Ground-state bootstrap of a double well coupled to three harmonic modes

On the whole of ℝ⁴, with ħ = 1, H = ½(p_x² + p_y² + p_z² + p_w²) + V and
  V = 0.5(x² − 1)² + 3(y − x)² + z² + 3x²z² + 2(w − x²/4)².
Bound the ground energy E₀ on both sides.

Bounds, including derived ones, are rounded outwards (lower ones down, upper ones up). Widths and growth factors come from the printed numbers, and keep two significant digits.

Expanded, V = 0.625x⁴ + 3x²z² − x²w + 2x² − 6xy + 3y² + z² + 2w² + 0.5. The ground state is invariant under z → −z and (x, y) → (−x, −y). The partial derivatives of V are
  V_x = 2.5x³ + 6xz² − 2xw + 4x − 6y
  V_y = −6x + 6y
  V_z = 6x²z + 2z
  V_w = −x² + 4w
Stationarity, ⟨[H, O]⟩ = 0, gives
  O = xp_x: ⟨p_x²⟩ = 2.5⟨x⁴⟩ + 6⟨x²z²⟩ − 2⟨x²w⟩ + 4⟨x²⟩ − 6⟨xy⟩
  O = yp_y: ⟨p_y²⟩ = −6⟨xy⟩ + 6⟨y²⟩
  O = zp_z: ⟨p_z²⟩ = 6⟨x²z²⟩ + 2⟨z²⟩
  O = wp_w: ⟨p_w²⟩ = −⟨x²w⟩ + 4⟨w²⟩
  O = p_w: −⟨x²⟩ + 4⟨w⟩ = 0
  O = xp_y − yp_x: −2.5⟨x³y⟩ − 6⟨xyz²⟩ + 2⟨xyw⟩ − 6⟨x²⟩ + 2⟨xy⟩ + 6⟨y²⟩ = 0
So E₀ = ⟨ε⟩, with ε = 1.875x⁴ + 9x²z² − 2.5x²w + 4x² − 12xy + 6y² + 2z² + 4w² + 0.5.

Every state has ⟨O†O⟩ ≥ 0, and the ground state also has ⟨O†[H, O]⟩ ≥ 0, as O cannot lower its energy. For O = ∂_x + W, with a polynomial W, these are ⟨P⟩ ≥ 0 and ⟨N⟩ ≥ 0, where
  P = xV_x + W² − W_x, N = ½V_xx − 2WV_x + 0.5|∇W|², and likewise in the other variables.

From below:
  O = ∂_x + 1.9x − 1.6y: P₁ = 2.5x⁴ + 6x²z² − 2x²w + 7.61x² − 12.08xy + 2.56y² − 1.9
  O = ∂_y − 1.6x + 1.8y: P₂ = 2.56x² − 11.76xy + 9.24y² − 1.8
  O = ∂_z + 1.4z: P₃ = 6x²z² + 3.96z² − 1.4
  O = ∂_w + 2w − 0.5x²: P₄ = 0.25x⁴ − 3x²w + 8w² − 2
  ε − 0.5P₁ − 0.5P₂ − 0.5P₃ − 0.5P₄ = 0.5x⁴ + 3x²z² − 1.085x² − 0.08xy + 0.1y² + 0.02z² + 4.05
This equals 3.42 + 0.02z² + 3x²z² + Σ vᵀGv, where the positive pivots of G's Gaussian elimination show that it is a sum of squares:
  v = (x², 1), G = [0.5, −0.5525; −0.5525, 0.63], pivots ≈ 0.50, 0.019
  v = (y, x), G = [0.1, −0.04; −0.04, 0.02], pivots ≈ 0.10, 0.0040
Hence E₀ ≥ 3.42.

Give weight 1 to x and z and weight 2 to y, w and each momentum. Both conditions, for all O up to a total weight, and stationarity, for products of two such O, form a semidefinite program in the moments. Its least and greatest ⟨H⟩ bound E₀, and its duals are checked exactly. The width between the bounds is relative to the zero-point energy, E₀ − min V ≈ 4.27.

constraints | free moments | lower | upper | width | seconds
⟨V⟩ with position moments only | 11 | 0 | none | — | 0.09
weight 2, without ⟨O†[H, O]⟩ ≥ 0 | 10 | 3.50 | none | — | 0.1
weight 2 (12 operators) | 10 | 3.50 | 5.30 | 0.42 | 0.2
weight 3 (28 operators) | 34 | 4.256 | 4.39 | 0.031 | 0.4
weight 4 (72 operators) | 86 | 4.269387 | 4.26994 | 1.3×10⁻⁴ | 3
weight 5 (144 operators) | 222 | 4.2694562 | 4.2694594 | 7.5×10⁻⁷ | 45

Trial states give E₀ ≤ 4.711 (Hartree product) and E₀ ≤ 4.2694574 (15 oscillator states a variable). The bootstrap's upper bound passes the first at weight 3.

With constraints left out at weight 4, each bound's distance from the opposite end of the best interval, [4.2694562, 4.2694574], grows by the factor in brackets:

restriction | lower | upper
no product of two momenta | 4.2682 (×18) | 4.2733 (×7.9)
⟨O†O⟩ only without momenta | 3.47 (×11000) | 4.346 (×160)
⟨O†O⟩ only to weight 3 | 4.2677 (×25) | 4.283 (×28)
no O of weight 4 acts on y | 4.26892 (×7.6) | 4.2746 (×11)
no O of weight 4 acts on z | 4.2674 (×29) | 4.299 (×61)

The same constraints bound other means. The further columns are uncertified.

mean of | certified at weight 4 | a loose optimum at weight 2, without ⟨O†[H, O]⟩ ≥ 0 | Hartree product state
w | [0.09114, 0.09133] | 0.27 | 0.047
x² | [0.36456, 0.36530] | 1.063 | 0.19
y² | [0.41916, 0.41986] | 1.08 | 0.20
z² | [0.26034, 0.26074] | 0.35 | 0.28
w² | [0.26271, 0.26276] | 0.32 | 0.25
xy | [0.25033, 0.25105] | 0.93 | 0 within 10⁻⁴
z²w² | [0.06764, 0.06775] | not fixed | 0.071
y²w² | [0.11551, 0.11572] | not fixed | 0.051
x⁴ | [0.35874, 0.35974] | 1.129 | 0.10

The loose optimum has ⟨x⁴⟩/⟨x²⟩² = 1.00, as if |x| took a single value, while the true ratio is in [2.688, 2.707]. The variance of x is at least 0.364, so the dipole sum rule makes its polarizability at least 4 × 0.364² ≥ 0.529. The harmonic approximation min V + ½Σω, with min V ≈ 0 and ω ≈ 1.21, 2.07, 2.83, 3.90, gives 5.005, which is provably too high.